Counting the levels of a string-breaking potential for bottom–charm mesons

In the continuum in three dimensions, H = −0.4∇² + V(r), in GeV and GeV⁻¹, for a reduced mass of 1.25, with V(r) = −0.5/r + 2(1 − e^(−0.1r)). For E = 1.3, 1.1 and 0.8, limit the number N(ℓ) of levels below E with angular momentum ℓ, and the total Σ(2ℓ + 1)N(ℓ).

Limits and their constants are rounded outwards to the digits shown (lower ones down, upper ones up), before being turned into whole counts. The tables' limits and the percentages come from the printed numbers.

In t = ln r, N(ℓ) counts the levels of −d²/dt² − q below −λ², where λ = ℓ + ½ and q = r²(E − V)/0.4. At E = 1.3, q = 5r²e^(−0.1r) − 0.25r(7r − 5), which peaks at r ≈ 6.8 and vanishes at 11.2. As q ≤ 44.72 ≤ 7.5², only ℓ ≤ 6 can count (Hardy). Each nodal interval needs its own share of ∫q₊^p dt, where q₊ = max(q, 0) (Bargmann for p = 1, otherwise Glaser–Martin–Grosse–Thirring):
∫q₊ dt ≈ 58.385, times 1/2, gives N ≤ 29.20/λ
∫q₊² dt ≈ 1759.46, times 3/16, gives N ≤ 329.9/λ³
∫q₊⁴ dt ≈ 2437300, times 945/8192, gives N ≤ 281200/λ⁷
∫√q₊ dt ≈ 13.904, times 2/π, gives N ≤ 8.86, as V is monotonic (Calogero–Cohn)
Solvable wells in t, with y ∝ r^b, give both limits. Morse's c + A(2y − y²) has ⌈(√A − √(λ² − c))/|b| − ½⌉ levels. Pöschl and Teller's c + Ay/(1 + y)² has ⌈(√(A + b²/4) − 2√(λ² − c))/b − ½⌉ levels. A negative count means none. Interval arithmetic proves:
(a) Aimed at ℓ = 0, y = (r/6.8)^(3/2) allows q ≥ −0.49 + 41(2y − y²), so N ≥ ⌈3.768 − 2√(λ² + 0.49)/3⌉.
(b) Aimed at ℓ = 4, y = (r/6.1)⁴ allows q ≤ 13.46 + 152y/(1 + y)², so N ≤ ⌈2.623 − √(λ² − 13.46)/2⌉ for λ² > 13.46.
(c) Aimed at ℓ = 0, y = r/6.3 allows q ≤ 46(2y − y²), so N ≤ ⌈6.283 − λ⌉.
The table has the three integral limits that depend on λ, which are to be rounded down, and the lettered ones, which are to be rounded up. Then come the range that all the limits prove, Calogero and Cohn's included, and the true N from a validated node count.
ℓ | p=1 | p=2 | p=4 | (a) | (b) | (c) | proved | N
0 | 58.4 | 2640 | 36000000 | 3.19 | none | 5.79 | 4–6 | 4
1 | 19.5 | 97.8 | 16500 | 2.66 | none | 4.79 | 3–5 | 3
2 | 11.7 | 21.2 | 461 | 2.03 | none | 3.79 | 3–4 | 3
3 | 8.35 | 7.70 | 43.8 | 1.38 | none | 2.79 | 2–3 | 2
4 | 6.49 | 3.63 | 7.53 | 0.73 | 1.33 | 1.79 | 1–2 | 1
5 | 5.31 | 1.99 | 1.85 | 0.07 | 0.58 | 0.79 | 1 | 1
6 | 4.50 | 1.21 | 0.58 | −0.60 | −0.05 | −0.21 | 0 | 0
The total, 62, is bracketed by 4 + 9 + 15 + 14 + 9 + 11 = 62 and 6 + 15 + 20 + 21 + 18 + 11 = 91. For ℓ ≤ 6, Bargmann alone allows 387, and all the integrals 159. Numerically, as λ rises from ½, N drops at λ ≈ 1.27, 2.86, 4.43 and 5.95. These have Σλ ≈ 14.51 and Σλ³ ≈ 323.0, which are 50% and 98% of their Lieb–Thirring limits, 29.20 and 329.9.

At E = 1.1, q = 5r²e^(−0.1r) − 0.25r(9r − 5), which peaks at r ≈ 5.4 and vanishes at 8.65. As q ≤ 26.11 ≤ 5.5², only ℓ ≤ 4 can count. The integrals are about 34.007, 593.22, 278990 and 10.753, so N ≤ 17.01/λ, 111.3/λ³, 32190/λ⁷ and 6.85.
(a) Aimed at ℓ = 0, y = (r/5.4)^(3/2) allows q ≥ −0.16 + 24(2y − y²), so N ≥ ⌈2.765 − 2√(λ² + 0.16)/3⌉.
(b) Aimed at ℓ = 3, y = (r/4.9)⁴ allows q ≤ 8.66 + 80y/(1 + y)², so N ≤ ⌈1.792 − √(λ² − 8.66)/2⌉ for λ² > 8.66.
(c) Aimed at ℓ = 0, y = r/5 allows q ≤ 27(2y − y²), so N ≤ ⌈4.697 − λ⌉.
ℓ | p=1 | p=2 | p=4 | (a) | (b) | (c) | proved | N
0 | 34.1 | 891 | 4130000 | 2.33 | none | 4.20 | 3–5 | 3
1 | 11.4 | 32.98 | 1890 | 1.73 | none | 3.20 | 2–4 | 2
2 | 6.81 | 7.13 | 52.8 | 1.07 | none | 2.20 | 2–3 | 2
3 | 4.86 | 2.60 | 5.01 | 0.41 | 0.85 | 1.20 | 1 | 1
4 | 3.78 | 1.23 | 0.87 | −0.25 | 0.09 | 0.20 | 0 | 0
The total, 26, is bracketed by 3 + 6 + 10 + 7 = 26 and 5 + 12 + 15 + 7 = 39.

At E = 0.8, q = 1.25r − 3r² + 5r²e^(−0.1r), which peaks at r ≈ 3.7 and vanishes at 5.85. As q ≤ 10.84 ≤ 3.5², only ℓ ≤ 2 can count. The integrals are about 14.4724, 103.30, 8314.9 and 7.2425, so N ≤ 7.237/λ, 19.37/λ³, 959.2/λ⁷ and 4.62.
(a) Aimed at ℓ = 0, y = (r/3.5)^(3/2) allows q ≥ 9.8(2y − y²), so N ≥ ⌈1.586 − 2λ/3⌉.
(b) Aimed at ℓ = 2, y = (r/3.4)⁴ allows q ≤ 4.08 + 29.6y/(1 + y)², so N ≤ ⌈0.950 − √(λ² − 4.08)/2⌉ for λ² > 4.08.
(c) Aimed at ℓ = 0, y = r/3.4 allows q ≤ 11(2y − y²), so N ≤ ⌈2.817 − λ⌉.
ℓ | p=1 | p=2 | p=4 | (a) | (b) | (c) | proved | N
0 | 14.5 | 155 | 123000 | 1.25 | none | 2.32 | 2–3 | 2
1 | 4.83 | 5.74 | 56.2 | 0.58 | none | 1.32 | 1–2 | 1
2 | 2.90 | 1.24 | 1.58 | −0.09 | 0.22 | 0.32 | 0–1 | 1
The total, 10, is bracketed by 2 + 3 = 5 and 3 + 6 + 5 = 14.